Moment hierarchy for the transverse-field Ising antiferromagnet on the stacked Cairo pentagonal lattice, J = (1, 1, 1, 1), h = 2.5

Spins 1/2 with Pauli matrices X, Y, Z sit on the infinite stacked Cairo pentagonal lattice (identical layers directly above each other). Its 3D cell has six sites (A1, A2, B1 to B4), and B2(0,−1,0) is B2 shifted by (0,−1,0) cells. Each cell's 16 bonds form four symmetry classes:
class 1, J₁ = 1: A1–B1, A1–B2(0,−1,0), A1–B3, A1–B4, A2–B1(1,0,0), A2–B2, A2–B3, A2–B4(1,1,0) (in a layer, making sheets)
class 2, J₂ = 1: B1–B2, B3–B4(1,0,0) (in a layer, making dimers)
class 3, J₃ = 1: A1–A1(0,0,1), A2–A2(0,0,1) (between layers, making chains)
class 4, J₄ = 1: B1–B1(0,0,1), B2–B2(0,0,1), B3–B3(0,0,1), B4–B4(0,0,1) (between layers, making chains)
H = Σ J ZᵢZⱼ − h Σ Xᵢ counts each bond once, with h = 2.5. Bound the ground-state energy per site, e.

Bounds and proved ranges are rounded outwards (lower ends down, upper ends up), and a tiny safety margin can shift even round values. Gaps and percentages come from the printed numbers.

Let z₁, z₂, z₃, z₄ be the means of ⟨ZZ⟩ over each class and x(A), x(B) those of ⟨X⟩ over each letter's sites. Then e = (4/3)z₁ + (1/3)z₂ + (1/3)z₃ + (2/3)z₄ − (5/6)x(A) − (5/3)x(B). Squares give a first bound. Products are symmetrized, so that anticommuting strings cancel, and a string outside H is bounded by ±1.
Call A1 site 0 and B1, B3, B4, B2(0,−1,0), A1(0,0,1), A1(0,0,−1) sites 1 to 6, with T₁ = Z₀Z₁+Z₀Z₂+Z₀Z₃+Z₀Z₄, T₂ = Z₀Z₅+Z₀Z₆ and T₃ = X₀. For V = −1.5 − 0.2 T₁ − 0.2 T₂ + T₃,
  0 ≤ V² = 2.25 + 0.6 T₁ + 0.6 T₂ − 3T₃ + 0.04 T₁² + 0.08 T₁T₂ − 0.4 T₁T₃ + 0.04 T₂² − 0.4 T₂T₃ + T₃².
On average T₁ = 4z₁, T₂ = 2z₃, T₃ = x(A), T₁² ≤ 16, T₁T₂ ≤ 8, T₁T₃ = 0, T₂² ≤ 4, T₂T₃ = 0 and T₃² = 1, so 2.4 z₁ + 1.2 z₃ − 3x(A) ≥ −4.69.
Call B1 site 0 and A1, A2(−1,0,0), B2, B1(0,0,1), B1(0,0,−1) sites 1 to 5, with T₁ = Z₀Z₁+Z₀Z₂, T₂ = Z₀Z₃, T₃ = Z₀Z₄+Z₀Z₅ and T₄ = X₀. For V = −1.5 − 0.2 T₁ − 0.2 T₂ − 0.2 T₃ + T₄,
  0 ≤ V² = 2.25 + 0.6 T₁ + 0.6 T₂ + 0.6 T₃ − 3T₄ + 0.04 T₁² + 0.08 T₁T₂ + 0.08 T₁T₃ − 0.4 T₁T₄ + 0.04 T₂² + 0.08 T₂T₃ − 0.4 T₂T₄ + 0.04 T₃² − 0.4 T₃T₄ + T₄².
On average T₁ = 2z₁, T₂ = z₂, T₃ = 2z₄, T₄ = x(B), T₁² ≤ 4, T₁T₂ ≤ 2, T₁T₃ ≤ 4, T₁T₄ = 0, T₂² = 1, T₂T₃ ≤ 2, T₂T₄ = 0, T₃² ≤ 4, T₃T₄ = 0 and T₄² = 1, so 1.2 z₁ + 0.6 z₂ + 1.2 z₄ − 3x(B) ≥ −4.25.
Multiplying by 5/18 and 5/9 and adding gives e ≥ −3.6639.

Any state bounds e from above. These repeat a unit along the given cell vectors, perhaps with commuting or disjoint gates on top, so that interval arithmetic can evaluate them on the infinite lattice.
optimized unit | repeated by | e ≤
twelve unentangled spins | (1,0,1) (0,1,1) (0,0,2) | −2.8534
twelve spins with 32 commuting gates exp(−iθSᶻSᶻ), one a bond, in local axes | (1,0,1) (0,1,1) (0,0,2) | −2.9038
one 12-site cluster | (1,0,1) (0,1,1) (0,0,2) | −2.8823
one 12-site cluster joined by three 4-site gates | (1,0,1) (0,1,1) (0,0,2) | −2.8968

The matrix ⟨P†Q⟩ over any list of operators is positive semidefinite in every state. A ground state averaged over symmetries keeps its energy, so entries can be equated under translations and 16 point operations, and many vanish or coincide by spin symmetries and time reversal. Optimizing over the remaining entries, or moments, is a semidefinite program, whose dual certificate is verified in interval arithmetic. Lists are centred on A1 and B1, with 1 included, and reach is the sum of an operator's sites' distances from the centre, in bonds. For example, with A1, B1, A1(0,0,1), B3 as sites 0 to 3, the matrix's real part includes
P \ Q | Z₀ | Z₁ | Z₂ | Z₃ | iY₀
Z₀ | 1 | z₁ | z₃ | z₁ | x(A)
Z₁ | z₁ | 1 | ⟨Z₁Z₂⟩ | ⟨Z₁Z₃⟩ | 0
Z₂ | z₃ | ⟨Z₁Z₂⟩ | 1 | ⟨Z₁Z₂⟩ | 0
Z₃ | z₁ | ⟨Z₁Z₃⟩ | ⟨Z₁Z₂⟩ | 1 | 0
iY₀ | x(A) | 0 | 0 | 0 | 1

rung | operators added (how many at each centre) | moments | e ≥ | relative gap to −2.9038 | seconds
1 | X, Y, Z to reach 1 (21+18); H's own bond strings to reach 1 (6+5) | 52 | −3.3575 | 16% | <0.1
2 | X, Y, Z to reach 3 (189+174); H's own bond strings to reach 4 (36+30) | 674 | −3.0335 | 4.5% | 1
3 | other Pauli strings on bonds to reach 1 (48+40) | 1365 | −3.0047 | 3.5% | 2
4 | X, Y, Z to reach 5 (693+657) | 4005 | −2.9997 | 3.3% | 72

Starting from rung 3's −3.0047, each group of operators is either dropped or extended by one shell, and the extensions' gains were used to choose rung 4:
operators | e ≥ if dropped | next reach (how many) | moments | e ≥ if extended
X, Y, Z | −3.3145 | 4 (387+363) | 2431 | −3.0011
H's own bond strings | −3.0047 | 5 (98+88) | 1921 | −3.0047
other Pauli strings on bonds | −3.0335 | not run | – | –
Dropping X, Y, Z costs most, 0.3098 or 307% of that rung's gap. Of the extensions that were run, that of X, Y, Z gains most, 0.0036 or 3.6% of that rung's gap.

Rung 4 raises the −3.6639 worked out above to −2.9997, with a separate certificate that isn't printed. So −2.9997 ≤ e ≤ −2.9038, which is 0.0504 to 0.1463 below the unentangled state's −2.8534. Minimizing and maximizing a mean under rung 3 and e ≤ −2.9038 bounds it too.
symmetry-averaged mean | rung 4, uncertified | best trial state | proved range
z₁ | −0.477 | −0.360 | −0.677 to −0.252
z₂ | −0.637 | −0.579 | −0.887 to 0.319
z₃ | −0.676 | −0.469 | not run
z₄ | −0.646 | −0.579 | not run
x(A) | 0.578 | 0.717 | not run
x(B) | 0.608 | 0.654 | 0.347 to 0.856
ZZ on A1–B1(0,0,1) (2 steps) | 0.457 | not run | 0.189 to 0.669
ZZ on A1–B2 (2 steps) | 0.435 | not run | −0.502 to 0.616
ZZ on A1–B2(0,0,1) (3 steps) | −0.431 | not run | −0.615 to 0.505
ZZ on A1–B1(0,0,2) (3 steps) | −0.441 | not run | not run
ZZ on A1–B2(0,0,2) (4 steps) | 0.427 | not run | not run

At other values of h, rung 3 and a state with commuting gates, its repeating unit and angles chosen afresh for each row, give these bounds, beside some of the rung's uncertified means:
h | e ≥ | e ≤ | relative gap | x(A) | x(B) | ZZ on A1–B1(0,0,1)
1 | −2.3884 | −2.1471 | 11% | 0.22 | 0.23 | 0.67
1.5 | −2.5316 | −2.3367 | 8.3% | 0.33 | 0.35 | 0.62
2 | −2.7362 | −2.5932 | 5.5% | 0.45 | 0.48 | 0.55
3 | −3.3393 | −3.2685 | 2.2% | 0.72 | 0.74 | 0.33
3.5 | −3.7396 | −3.6874 | 1.4% | 0.85 | 0.87 | 0.18
4.5 | −4.6622 | −4.6422 | 0.43% | 0.95 | 0.96 | 0.06